What does it cost to align the spins of Bi⁶⁺?

The bismuth ion Bi⁶⁺ has 77 electrons and a fixed nucleus, with H = Σᵢ(−½∇ᵢ² − 83/rᵢ) + W (continuum, nonrelativistic, atomic units), where W sums 1/rᵢⱼ over 2926 pairs. Bound the lowest energy E(S) at total spin S = 1/2, 13/2, 23/2, 35/2, 47/2, 57/2, 67/2, 75/2 and 77/2, and compare it with the ground state's, E₀.

Bounds, including those on the percentage cost of full polarization, are rounded outwards (lower ones down, upper ones up). Gaps and percentages come from the printed numbers.

The Hartree–Fock determinant [Xe] 4f¹⁴ 5d⁹ ²D gives E₀ ≤ −20087. A multiplet of spin S or more has a component with 77/2 + S electrons up and 77/2 − S down, which fill levels separately. Without W, shell n holds n² of each at −3444.5/n²:

S | up, by shell | down, by shell | Σ 1/(2n²) | E(S) ≥
1/2 | 1 + 4 + 9 + 16 + 9 | 1 + 4 + 9 + 16 + 8 | 217/50 | −29899
13/2 | 1 + 4 + 9 + 16 + 15 | 1 + 4 + 9 + 16 + 2 | 217/50 | −29899
23/2 | 1 + 4 + 9 + 16 + 20 | 1 + 4 + 9 + 13 | 689/160 | −29666
35/2 | 1 + 4 + 9 + 16 + 25 + 1 | 1 + 4 + 9 + 7 | 1219/288 | −29159
47/2 | 1 + 4 + 9 + 16 + 25 + 7 | 1 + 4 + 9 + 1 | 1189/288 | −28442
57/2 | 1 + 4 + 9 + 16 + 25 + 12 | 1 + 4 + 5 | 71/18 | −27174
67/2 | 1 + 4 + 9 + 16 + 25 + 17 | 1 + 4 | 269/72 | −25739
75/2 | 1 + 4 + 9 + 16 + 25 + 21 | 1 | 79/24 | −22677
77/2 | 1 + 4 + 9 + 16 + 25 + 22 | 0 | 101/36 | −19328

This already excludes S = 77/2 for the ground state. Smearing the 77 electrons to Gaussians of width s lowers their repulsion, and their difference from a screening charge (charges q shaped like exp(−r²/a²)) has a positive Coulomb energy. Dropping that square gives Onsager's inequality W ≥ Σᵢu(rᵢ) − D, with u(r) = maxₛ[Σq erf(r/√(a² + s²))/r − 1/(√(2π)s)] and D = ΣΣqq′/√(π(a² + a′²)). That leaves independent electrons, whose lowest levels we add up. In −½∇² − 83/r + u with no condition on the spin, (q, a) = (3.6, 0.025), (14.8, 0.093), (33.5, 0.29), (24.7, 0.78) gives D ≤ 7706.77 and, per electron, the lower bounds 1s² −3008.74, 2s² −515.79, 2p⁶ −498.88, 3s² −127.71, 3p⁶ −119.23, 3d¹⁰ −102.94, 4s² −31.86, 4p⁶ −28.02, 4d¹⁰ −20.80, 4f¹⁴ −10.93, 5s² −8.21, 5p⁶ −6.83, 5d⁹ −4.49, so E₀ ≥ −12733.21 − 7706.77 ≥ −20440.

Refitting the screening for each S, and taking a determinant of that spin, brackets each excitation energy:

S | determinant | E(S) ≤ | E(S) ≥ | E(S) − E₀
1/2 | [Xe] 4f¹⁴ 5d⁹ | −20087 | −20440 | 0 to 353
13/2 | [Kr] 4d¹⁰ 4f¹⁴ 5s² 5p⁴ 5d⁵ 5f² 6s 6p³ | −20072 | −20422 | 0 to 368
23/2 | [Kr] 4d¹⁰ 4f¹¹ 5s 5p³ 5d⁵ 5f⁷ 6s 6p³ | −20034 | −20378 | 0 to 406
35/2 | [Kr] 4d⁸ 4f⁷ 5s 5p³ 5d⁵ 5f⁷ 6s 6p³ 6d⁵ 7s | −19935 | −20266 | 0 to 505
47/2 | [Ar] 3d¹⁰ 4s² 4p³ 4d⁵ 4f⁷ 5s 5p³ 5d⁵ 5f⁷ 5g⁶ 6s 6p³ 6d⁵ 7s | −19747 | −20063 | 24 to 693
57/2 | [Ar] 3d⁶ 4s 4p³ 4d⁵ 4f⁷ 5s 5p³ 5d⁵ 5f⁷ 5g⁹ 6s 6p³ 6d⁵ 6f² 7s | −19226 | −19516 | 571 to 1214
67/2 | [Ne] 3s 3p³ 3d⁵ 4s 4p³ 4d⁵ 4f⁷ 5s 5p³ 5d⁵ 5f⁷ 5g⁹ 6s 6p³ 6d⁵ 6f⁷ 7s | −18502 | −18757 | 1330 to 1938
75/2 | 1s² 2s 2p³ 3s 3p³ 3d⁵ 4s 4p³ 4d⁵ 4f⁷ 5s 5p³ 5d⁵ 5f⁷ 5g⁹ 6s 6p³ 6d⁵ 6f⁷ 7s 7p³ 7d | −16253 | −16452 | 3635 to 4187
77/2 | 1s 2s 2p³ 3s 3p³ 3d⁵ 4s 4p³ 4d⁵ 4f⁷ 5s 5p³ 5d⁵ 5f⁷ 5g⁹ 6s 6p³ 6d⁵ 6f⁷ 7s 7p³ 7d² | −13142 | −13309 | 6778 to 7298

Here are the certificates for four of these rows. For S = 35/2, (q, a) = (3.9, 0.026), (16.1, 0.099), (29.9, 0.3), (25.7, 1) and D ≤ 6987.06 (the unrounded sum of self-energies near 233, 1045, 1189, 263 and cross terms near 692, 437, 113, 1719, 465, 831). For S = 47/2, (q, a) = (3.6, 0.025), (14.5, 0.093), (24.9, 0.26), (32.6, 0.9) and D ≤ 6719.75 (the unrounded sum of self-energies near 207, 902, 951, 471 and cross terms near 612, 387, 147, 1475, 590, 978). For S = 67/2, (q, a) = (3.5, 0.025), (12, 0.088), (26.5, 0.32), (33.8, 0.98) and D ≤ 5695.84 (the unrounded sum of self-energies near 195, 653, 875, 465 and cross terms near 518, 326, 136, 1081, 465, 980). For S = 77/2, (q, a) = (3.6, 0.04), (13.7, 0.14), (32, 0.43), (26.8, 1.2) and D ≤ 4822.78 (the unrounded sum of self-energies near 129, 535, 950, 239 and cross terms near 382, 301, 90.7, 1094, 343, 759). Lower bounds on the filled levels:

subshell | S = 35/2 | S = 47/2 | S = 67/2 | S = 77/2
1s | 1↑ 1↓ −3021.74 | 1↑ 1↓ −3029.43 | 1↑ 1↓ −3071.14 | 1↑ −3161.62
2s | 1↑ 1↓ −529.00 | 1↑ 1↓ −535.85 | 1↑ 1↓ −572.04 | 1↑ −617.70
2p | 3↑ 3↓ −512.03 | 3↑ 3↓ −519.09 | 3↑ 3↓ −556.55 | 3↑ −608.93
3s | 1↑ 1↓ −140.47 | 1↑ 1↓ −146.07 | 1↑ −169.54 | 1↑ −188.42
3p | 3↑ 3↓ −132.02 | 3↑ 3↓ −137.74 | 3↑ −162.31 | 3↑ −183.18
3d | 5↑ 5↓ −115.87 | 5↑ 5↓ −121.83 | 5↑ −149.19 | 5↑ −172.84
4s | 1↑ 1↓ −41.82 | 1↑ 1↓ −45.42 | 1↑ −56.03 | 1↑ −64.07
4p | 3↑ 3↓ −37.98 | 3↑ −41.61 | 3↑ −52.52 | 3↑ −61.13
4d | 5↑ 3↓ −30.83 | 5↑ −34.52 | 5↑ −46.18 | 5↑ −55.36
4f | 7↑ −21.25 | 7↑ −25.16 | 7↑ −38.16 | 7↑ −47.08
5s | 1↑ −13.38 | 1↑ −14.45 | 1↑ −18.61 | 1↑ −21.79
5p | 3↑ −11.77 | 3↑ −12.78 | 3↑ −16.93 | 3↑ −20.22
5d | 5↑ −8.88 | 5↑ −9.78 | 5↑ −13.88 | 5↑ −17.18
5f | 7↑ −5.34 | 7↑ −6.06 | 7↑ −9.93 | 7↑ −12.88
5g | empty | 7↑ −2.50 | 9↑ −5.21 | 9↑ −7.57
6s | 1↑ −4.82 | 1↑ −4.96 | 1↑ −6.18 | 1↑ −7.54
6p | 3↑ −4.22 | 3↑ −4.35 | 3↑ −5.47 | 3↑ −6.80
6d | 5↑ −3.22 | 5↑ −3.32 | 5↑ −4.23 | 5↑ −5.43
6f | empty | empty | 7↑ −2.78 | 7↑ −3.63
7s | 1↑ −2.43 | empty | 1↑ −2.77 | 1↑ −3.09
7p | empty | empty | empty | 3↑ −2.80
7d | empty | empty | empty | 2↑ −2.29

So E(35/2) ≥ −13278.81 − 6987.06 ≥ −20266, E(47/2) ≥ −13342.59 − 6719.75 ≥ −20063, E(67/2) ≥ −13060.86 − 5695.84 ≥ −18757 and E(77/2) ≥ −8485.30 − 4822.78 ≥ −13309. As −20063 > −20087, every ground state of Bi⁶⁺ has S ≤ 45/2. S = 35/2 is not excluded: its determinant is 152 above the best one, but its gap is 331. Between neighbouring rows the bounds prove E(47/2) < E(57/2), E(57/2) < E(67/2), E(67/2) < E(75/2) and E(75/2) < E(77/2).

Each gap, split by evaluating the steps in the determinant, against its exchange energy X (uncertified):

S | gap | smearing loss | dropped square | the rest | X | gap/X
1/2 | 353 | 153 | 197 | 3 | 364 | 0.97
13/2 | 350 | 151 | 196 | 3 | 363 | 0.96
23/2 | 344 | 149 | 192 | 3 | 361 | 0.95
35/2 | 331 | 142 | 185 | 4 | 354 | 0.94
47/2 | 316 | 134 | 178 | 4 | 352 | 0.90
57/2 | 290 | 123 | 164 | 3 | 340 | 0.85
67/2 | 255 | 106 | 147 | 2 | 333 | 0.77
75/2 | 199 | 80 | 117 | 2 | 308 | 0.65
77/2 | 167 | 60 | 104 | 3 | 287 | 0.58

From S = 1/2 to 77/2 the antiparallel pairs, which no Fermi hole keeps apart, go from 1482 to 0, and the smearing loss from 42% to 21% of X. Full polarization costs between 33.7% and 35.8% of the total binding energy.